One electron in F₄C⁴¹⁺, with neighbouring nuclei 0.5 bohr apart

Nuclei of charges 6, 9, 9, 9 and 9 are fixed with the last four 0.5 bohr from the first, along ±x and ±y. In atomic units and in the continuum, an electron has h = −∇²/2 − Σ Zₖ/rₖ. Bound its lowest level E.

Final and intermediate bounds are rounded outwards (lower ones down, upper ones up), with their coefficients rounded in the safe direction and distances between nuclei down. Gaps come from the printed bounds.

1. The united atom. With kinetic shares 1/7, 3/14, 3/14, 3/14, 3/14, h is an average of atoms of charge 42, so E ≥ −42²/2 = −882.

2. One function on each nucleus. With K = (κ² − ∇²)/2, each 1/rₖ is K/κ on e^(−κrₖ) and at most K/(2κ) on its K-orthogonal complement (Coulomb Sturmians). In K's inner product their normalized overlap is S = (1 + κd)e^(−κd) at distance d. So h's nth level is at least −κ²/2 if Σ Zₖ + λₙ ≤ 2κ, where λₙ is the nth largest eigenvalue of SₖₗZₗ.
At κ = 25.6, S is at most 0.0001 (d = 0.5), 0.0001 (d = 0.5√2) and 0.0001 (d = 1), and λ₁ is at most the largest row sum with the weights 0.01, 1, 1, 1, 1:
nucleus 1: 6 + (36·0.0001)/0.01 = 6.36
nuclei 2, 3, 4 and 5: 9 + 0.06·0.0001 + 18·0.0001 + 9·0.0001 ≤ 9.003
As 42 + 9.003 ≤ 2·25.6, E ≥ −25.6²/2 = −327.68.

3. A ball around each nucleus. For any vector field F, −∇² ≥ div F − F². Take F outward, of size Z(1 − x²) with x = r/a, in disjoint balls of radius a, and zero outside. In a ball that leaves the potential −W, with W ≤ Z²(1 − x²)²/2 + 2Zx/a + Σ Zₖ/(dₖ − ax), summed over the other nuclei at distances dₖ. That sum is convex, so it lies below its chord. The resulting quartic is convex for x ≥ 0.6, and below that x² − x⁴/2 ≥ 0.82x². Outside the balls the attraction is harmonic, so it peaks on a surface, where it's below W. Hence E ≥ −max W.
Nucleus 1, a = 0.175: the chord runs from 36/0.5 = 72 to 36/0.325 ≤ 110.8, so
W ≤ 90 + 107.4x − 36x² + 18x⁴ ≤ max(90 + 0.6·107.4 − 0.36·29.52, 179.4) = 179.4.
Nuclei 2, 3, 4 and 5, a = 0.325: the chord runs from 6/0.5 + 18/0.7071 + 9 ≤ 46.46 to 6/0.175 + 18/0.3821 + 9/0.675 ≤ 94.73, so
W ≤ 86.96 + 103.7x − 81x² + 81x⁴/2 ≤ max(86.96 + 0.6·103.7 − 0.36·66.42, 150.16) = 150.16.
So E ≥ −179.4.

4. A trial state. Put e^(−s) at nucleus 1, with s = 6.4r. Its kinetic energy is (1/2)·6.4², and its potential is 6.4·v(s), with v = 1/s − (1/s + 1)e^(−2s).
Charge 6 at the centre: v = 1.
Charge 36 at distance 0.5: s = 3.2 and v ≥ 0.31031.
So E ≤ (1/2)·6.4² − 6.4·(6 + 36·0.31031) ≤ −89.41.

Result: −179.4 ≤ E ≤ −89.41. Relative to the trial state's total binding, 89.41, the gaps are 886% (united atom), 266% (Sturmians) and 101% (balls). A Gaussian basis gives −93.56 (uncertified), 85.84 above the lower bound and 4.15 below the upper. The nuclei repel by 216/0.5 + 324/(0.5√2) + 162 ≥ 1052.20, so the total is at least 872.8, above the −81/2 of separated nuclei.

Second case. Nuclei of charges 6, 9, 9, 9 and 9 are fixed with the last four 0.8 bohr from the first, along ±x and ±y.

1. The united atom. As in the last case.

2. A ball around each nucleus.
Nucleus 1, a = 0.28: the chord runs from 36/0.8 = 45 to 36/0.52 ≤ 69.24, so
W ≤ 63 + 67.10x − 36x² + 18x⁴ ≤ max(63 + 0.6·67.10 − 0.36·29.52, 112.1) = 112.1.
Nuclei 2, 3, 4 and 5, a = 0.52: the chord runs from 6/0.8 + 18/1.131 + 9/1.6 ≤ 29.05 to 6/0.28 + 18/0.611 + 9/1.08 ≤ 59.23, so
W ≤ 69.55 + 64.80x − 81x² + 81x⁴/2 ≤ max(69.55 + 64.80²/(4·66.42), 93.85) = 93.85.
So E ≥ −112.1.

3. A trial state. Put e^(−s) at nucleus 2, with s = 9r. Its kinetic energy is (1/2)·9², and its potential is 9·v(s), with v = 1/s − (1/s + 1)e^(−2s).
Charge 9 at the centre: v = 1.
Charge 6 at distance 0.8: s = 7.2 and v ≥ 0.13888.
Charge 18 at distance 0.8√2: s ≤ 10.183 and v ≥ 0.098202.
Charge 9 at distance 1.6: s = 14.4 and v ≥ 0.069444.
So E ≤ (1/2)·9² − 9·(9 + 6·0.13888 + 18·0.098202 + 9·0.069444) ≤ −69.53.

Result: −112.1 ≤ E ≤ −69.53. Relative to the trial state's total binding, 69.53, the gaps are 1169% (united atom) and 61.2% (balls). The nuclei repel by 216/0.8 + 324/(0.8√2) + 162/1.6 ≥ 657.62, so the total is at least 545.52, above the −81/2 of separated nuclei.

Third case. Nuclei of charges 6, 9, 9, 9 and 9 are fixed with the last four 1.2 bohr from the first, along ±x and ±y.

1. The united atom. As in the last case.

2. A ball around each nucleus.
Nucleus 1, a = 0.42: the chord runs from 36/1.2 = 30 to 36/0.78 ≤ 46.16, so
W ≤ 48 + 44.74x − 36x² + 18x⁴ ≤ max(48 + 0.6·44.74 − 0.36·29.52, 74.74) = 74.74.
Nuclei 2, 3, 4 and 5, a = 0.78: the chord runs from 6/1.2 + 18/1.697 + 9/2.4 ≤ 19.36 to 6/0.42 + 18/0.917 + 9/1.62 ≤ 39.48, so
W ≤ 59.86 + 43.20x − 81x² + 81x⁴/2 ≤ max(59.86 + 43.20²/(4·66.42), 62.56) ≤ 66.89.
So E ≥ −74.74.

3. A trial state. Put e^(−s) at nucleus 2, with s = 9r. Its kinetic energy is (1/2)·9², and its potential is 9·v(s), with v = 1/s − (1/s + 1)e^(−2s).
Charge 9 at the centre: v = 1.
Charge 6 at distance 1.2: s = 10.8 and v ≥ 0.092592.
Charge 18 at distance 1.2√2: s ≤ 15.274 and v ≥ 0.065470.
Charge 9 at distance 2.4: s = 21.6 and v ≥ 0.046296.
So E ≤ (1/2)·9² − 9·(9 + 6·0.092592 + 18·0.065470 + 9·0.046296) ≤ −59.85.

Result: −74.74 ≤ E ≤ −59.85. Relative to the trial state's total binding, 59.85, the gaps are 1374% (united atom) and 24.9% (balls). The nuclei repel by 216/1.2 + 324/(1.2√2) + 162/2.4 ≥ 438.41, so the total is at least 363.67, above the −81/2 of separated nuclei.